Casimir bounds for Cr₁₁ as a gyroelongated pentagonal pyramid

All 11 sites are Cr³⁺ (s = 3/2). H = Σ J Sᵢ·Sⱼ over 25 bonds (model values, cm⁻¹):
J = 16 on 1–2, 1–5, 2–3, 3–4, 4–5
J = 4 on the path 5–6–…–10, 1–6, 1–7, 1–11, 2–7, 2–8, 2–11, 3–8, 3–9, 3–11, 4–9, 4–10, 4–11, 5–10, 5–11, 6–10
Bound E₀, the lowest of its 4,194,304 energies, by splitting H into solvable pieces.

Bounds are rounded outwards (lower ones down, upper ones up). Gaps, the slack and its shares come from the printed numbers.

If H is a sum of pieces, E₀ is at least the sum of their lowest eigenvalues. S(A) sums the spins on the sites A, so S(A)² = Σ s(s+1) + 2Σ Sᵢ·Sⱼ. Two such spins of sizes a and b, coupled to c (written a ⊗ b → c), have S(A)·S(B) = [c(c+1) − a(a+1) − b(b+1)]/2. Images are under the 10 symmetries generated by (2 5)(3 4)(6 7)(8 10) and (1 2 3 4 5)(6 7 8 9 10).

Minimizing each bond, E₀ ≥ −5×16×(3/2)×(3/2 + 1) − 20×4×(3/2)×(3/2 + 1) = −600. That would need S₁·S(2,5,6,7,11) = −5×3.75 = −18.75, below its minimum −12.75.

A star is a site with some of its neighbours. A linear program shares the couplings among stars:
  2 S₁·S(2,5,6,11) ≥ −2×(3/2)×(6 + 1) = −21 [10 images]
  2 S₁·S(2,5,6) ≥ −2×(3/2)×(9/2 + 1) = −16.5 [10 images]
  2 S₆·S(7,10) ≥ −2×(3/2)×(3 + 1) = −12; likewise S₇·S(6,8), S₈·S(7,9), S₉·S(8,10) and S₁₀·S(6,9)
Pairs in several pieces get their full J: 8×2 = 16 on 1–2; 2×2 = 4 on 1–6, 1–11, 6–7 (and pairs equivalent by symmetry). So E₀ ≥ −10×21 − 10×16.5 − 5×12 = −435. No weights do better: ⟨Sᵢ·Sⱼ⟩ = −3 on 1–2, 6–7; −2.25 on 1–6, 1–11 (and images) obeys all such inequalities at this energy. But it makes S(1,2,7)² = 11.25 + 2×(−3 − 2×2.25) = −3.75, below its minimum 0.75.

Adding triangles:
  7 S₁·S(2,5) ≥ −7×(3/2)×(3 + 1) = −42; likewise S₂·S(1,3), S₃·S(2,4), S₄·S(3,5) and S₅·S(1,4)
  S(1,2,11)² ≥ (1/2)×(3/2) = 0.75; likewise S(1,5,11)², S(2,3,11)², S(3,4,11)² and S(4,5,11)²
  2 S(1,6,7)² ≥ 2×(1/2)×(3/2) = 1.5; likewise S(2,7,8)², S(3,8,9)², S(4,9,10)² and S(5,6,10)²
Pairs in several pieces get their full J: 2×7 + 2 = 16 on 1–2; 2×2 = 4 on 1–11 (and pairs equivalent by symmetry). Subtract the squares' s(s+1) terms, 45×3.75 = 168.75. So E₀ ≥ −5×42 + 5×0.75 + 5×1.5 − 168.75 = −367.5. Bicliques such as S(1,2)·S(7,11) gain nothing.

S(A)², S(B)² and S(A)·S(B) commute, so mixed pieces are solvable too, bonded or not:
  0.6 S(1,2)·S(3,5,7,11) + 1.05 S(1,2)² + 0.05 S(3,5,7,11)² is least at 2 ⊗ 6 → 4: 0.6×(−14) + 1.05×6 + 0.05×42 = 0 [5 images]
  −0.4 S(1,2,6)·S(4,8,9) + 0.25 S(1,2,6)² + 0.1 S(4,8,9)² is least at 7/2 ⊗ 9/2 → 8: −0.4×15.75 + 0.25×15.75 + 0.1×24.75 = 0.1125 [10 images]
  −0.1 S₆·S(1,2,4,5,11) + 0.05 S(1,2,4,5,11)² is least at 3/2 ⊗ 3/2 → 3: −0.1×2.25 + 0.05×3.75 = −0.0375 [5 images]
  3.1 S₁·S(2,5,6,7) + 0.575 S(2,5,6,7)² is least at 3/2 ⊗ 4 → 5/2: 3.1×(−7.5) + 0.575×20 = −11.75 [5 images]
  −0.8 S₁·S(3,4,6,10) + 0.2 S(3,4,6,10)² is least at 3/2 ⊗ 3 → 9/2: −0.8×4.5 + 0.2×12 = −1.2 [10 images]
  −0.65 S₁·S(6,7,8,10) + 0.275 S(6,7,8,10)² is least at 3/2 ⊗ 1 → 5/2: −0.65×1.5 + 0.275×2 = −0.425 [5 images]
  0.9 S(1,2)·S(3,5,11) + 1.275 S(1,2)² + 0.1 S(3,5,11)² is least at 1 ⊗ 9/2 → 7/2: 0.9×(−5.5) + 1.275×2 + 0.1×24.75 = 0.075 [5 images]
  0.05 S₁·S₂ ≥ −0.05×(3/2)×(3/2 + 1) = −0.1875; likewise S₁·S₅, S₂·S₃, S₃·S₄ and S₄·S₅
  0.05 S₁·S₃ ≥ −0.05×(3/2)×(3/2 + 1) = −0.1875; likewise S₁·S₄, S₂·S₄, S₂·S₅ and S₃·S₅
  −0.05 S₆·S₈ ≥ −0.05×(3/2)×(3/2) = −0.1125; likewise S₆·S₉, S₇·S₉, S₇·S₁₀ and S₈·S₁₀
Pairs in several pieces get their full J: 2×3.1 + 2.55 + 2.1 + 2×0.9 + 2×0.6 + 2×0.5 + 2×0.4 + 3×0.1 + 0.05 = 16 on 1–2; 1.15 + 2×0.9 + 2×0.6 + 0.2 + 4×0.1 + 0.05 − 4×0.4 − 4×0.8 = 0 on 1–3; 3.1 + 1.15 + 0.6 + 0.5 + 0.4 + 0.2 − 0.1 − 0.4 − 0.65 − 0.8 = 4 on 1–6; 1.15 + 0.5 + 2×0.4 + 0.2 + 0.1 − 0.1 − 3×0.4 − 0.65 − 0.8 = 0 on 1–8; 2×0.4 − 2×0.4 = 0 on 1–9; 2×0.9 + 2×0.6 + 2×0.2 + 6×0.1 = 4 on 1–11; 1.15 + 3×0.55 + 2×0.4 + 2×0.2 = 4 on 6–7; 3×0.55 − 0.05 − 4×0.4 = 0 on 6–8; 0.1 − 0.1 = 0 on 6–11 (and pairs equivalent by symmetry). Subtract the squares' s(s+1) terms, 62.5×3.75 = 234.375. So E₀ ≥ 10×0.1125 − 5×0.0375 − 5×11.75 − 10×1.2 − 5×0.425 + 5×0.075 − 5×0.1875 − 5×0.1875 − 5×0.1125 − 234.375 = −308.375.

Any state's mean energy bounds E₀ from above. A collinear state with 2, 4, 5, 6, 8 down frustrates 1–7, 1–11, 2–8, 3–9, 3–11, 4–5, 5–6, 9–10 and gives −4×36 − 13×9 + 7×9 + 36 = −162. In a coupled state Sᵢ acts as gᵢS(A) (projection theorem), with g = 1 at first. Joining A to B adds the energy K times the product S(A)·S(B), where K = Σ J gᵢgⱼ over the bonds between them:
  Align S(1,11) to 3: g = 1/2, inner bonds 4×2.25 = 9.
  Align S(7,10) to 3: g = 1/2.
  S₆ with S(7,10), 3/2 ⊗ 3 → 3/2: product (3.75 − 3.75 − 12)/2 = −6, K = 2×4×(1/2) = 4, energy −24; g scales by (3.75 − 6)/3.75 = −3/5 and 8/5.
  S₈ with S₉, 3/2 ⊗ 3/2 → 1: product (2 − 3.75 − 3.75)/2 = −2.75, K = 4, energy −11; g scales by 1/2 and 1/2.
  S₃ with S(6,7,10), 3/2 ⊗ 3/2 → 3: product (12 − 3.75 − 3.75)/2 = 2.25, K = 0, energy 0; g scales by 1/2 and 1/2.
  S(3,6,7,10) with S₄, 3 ⊗ 3/2 → 3/2: product (3.75 − 12 − 3.75)/2 = −6, K = 16×(1/2) + 4×(2/5) = 9.6, energy −57.6; g scales by (12 − 6)/3.75 = 8/5 and −3/5.
  S(1,11) with S₅, 3 ⊗ 3/2 → 3/2: product (3.75 − 12 − 3.75)/2 = −6, K = 16×(1/2) + 4×(1/2) = 10, energy −60; g scales by (12 − 6)/3.75 = 8/5 and −3/5.
  S(1,5,11) with S(3,4,6,7,10), 3/2 ⊗ 3/2 → 3: product (12 − 3.75 − 3.75)/2 = 2.25, K = 4×(−12/25)×(4/5) + 4×(16/25)×(4/5) + 16×(−3/5)×(−3/5) + 4×(−3/5)×(−12/25) + 4×(−3/5)×(16/25) + 4×(4/5)×(4/5) + 4×(−3/5)×(4/5) = 6.528, energy 14.688; g scales by 1/2 and 1/2.
  S(1,3…7,10,11) with S₂, 3 ⊗ 3/2 → 3/2: product (3.75 − 12 − 3.75)/2 = −6, K = 2×16×(2/5) + 4×(8/25) + 4×(2/5) = 15.68, energy −94.08; g scales by (12 − 6)/3.75 = 8/5 and −3/5.
  S(1…7,10,11) with S(8,9), 3/2 ⊗ 1 → 1/2: product (0.75 − 3.75 − 2)/2 = −2.5, K = 4×(−3/5)×(1/2) + 2×4×(1/2)×(16/25) + 4×(−12/25)×(1/2) + 2×4×(1/2)×(64/125) = 2.448, energy −6.12.
So E₀ ≤ 9 − 24 − 11 − 57.6 − 60 + 14.688 − 94.08 − 6.12 = −229.112, with S = 1/2.

method | certified E₀ | relative gap to −271.03
25 bonds | ≥ −600.00 | 121%
+ 211 stars | ≥ −435.00 | 60%
+ 15 triangles | ≥ −367.50 | 36%
+ 20 bicliques | ≥ −367.50 | 36%
60 pieces as above | ≥ −308.38 | 14%
best mixed pieces found on pairs, ≤ 6 connected sites, stars or bicliques (0.1 s) | ≥ −304.05 | 12%
SDP, ⟨O†O⟩ ≥ 0 for O linear in the spins (9 moments, <0.1 s) | ≥ −352.39 | 30%
SDP, O quadratic (189 moments, 0.2 s) | ≥ −278.57 | 2.8%
collinear | ≤ −162.00 | 40%
coupled | ≤ −229.11 | 15%
matrix-product state (80 multiplets kept, S = 3/2, 4 s) | ≤ −271.03 | 0

Uncertified ⟨Sᵢ·Sⱼ⟩, averaged over images, in the matrix-product state (coupled state in brackets): −2.42 (−2.00) on 1–2, −0.65 (−0.45) on 1–6, −0.14 (−0.56) on 1–11, −2.42 (−2.01) on 6–7. The last split's slack, −271.03 + 308.375 = 37.345, divides among its pieces by how far their means in that state (from unrounded correlations) exceed their minima:
piece | mean | minimum | share with images
−0.4 S(1,2,6)·S(4,8,9) + 0.25 S(1,2,6)² + 0.1 S(4,8,9)² | 0.97 | 0.1125 | 23%
−0.8 S₁·S(3,4,6,10) + 0.2 S(3,4,6,10)² | −0.49 | −1.2 | 19%
0.9 S(1,2)·S(3,5,11) + 1.275 S(1,2)² + 0.1 S(3,5,11)² | 1.2 | 0.075 | 15%
3.1 S₁·S(2,5,6,7) + 0.575 S(2,5,6,7)² | −10.65 | −11.75 | 15%
0.6 S(1,2)·S(3,5,7,11) + 1.05 S(1,2)² + 0.05 S(3,5,7,11)² | 0.84 | 0 | 11%
−0.65 S₁·S(6,7,8,10) + 0.275 S(6,7,8,10)² | 0.24 | −0.425 | 9%
−0.1 S₆·S(1,2,4,5,11) + 0.05 S(1,2,4,5,11)² | 0.19 | −0.0375 | 3%
0.05 S₁·S₃ | 0.03 | −0.1875 | 3%
−0.05 S₆·S₈ | −0.03 | −0.1125 | 1%
0.05 S₁·S₂ | −0.12 | −0.1875 | 1%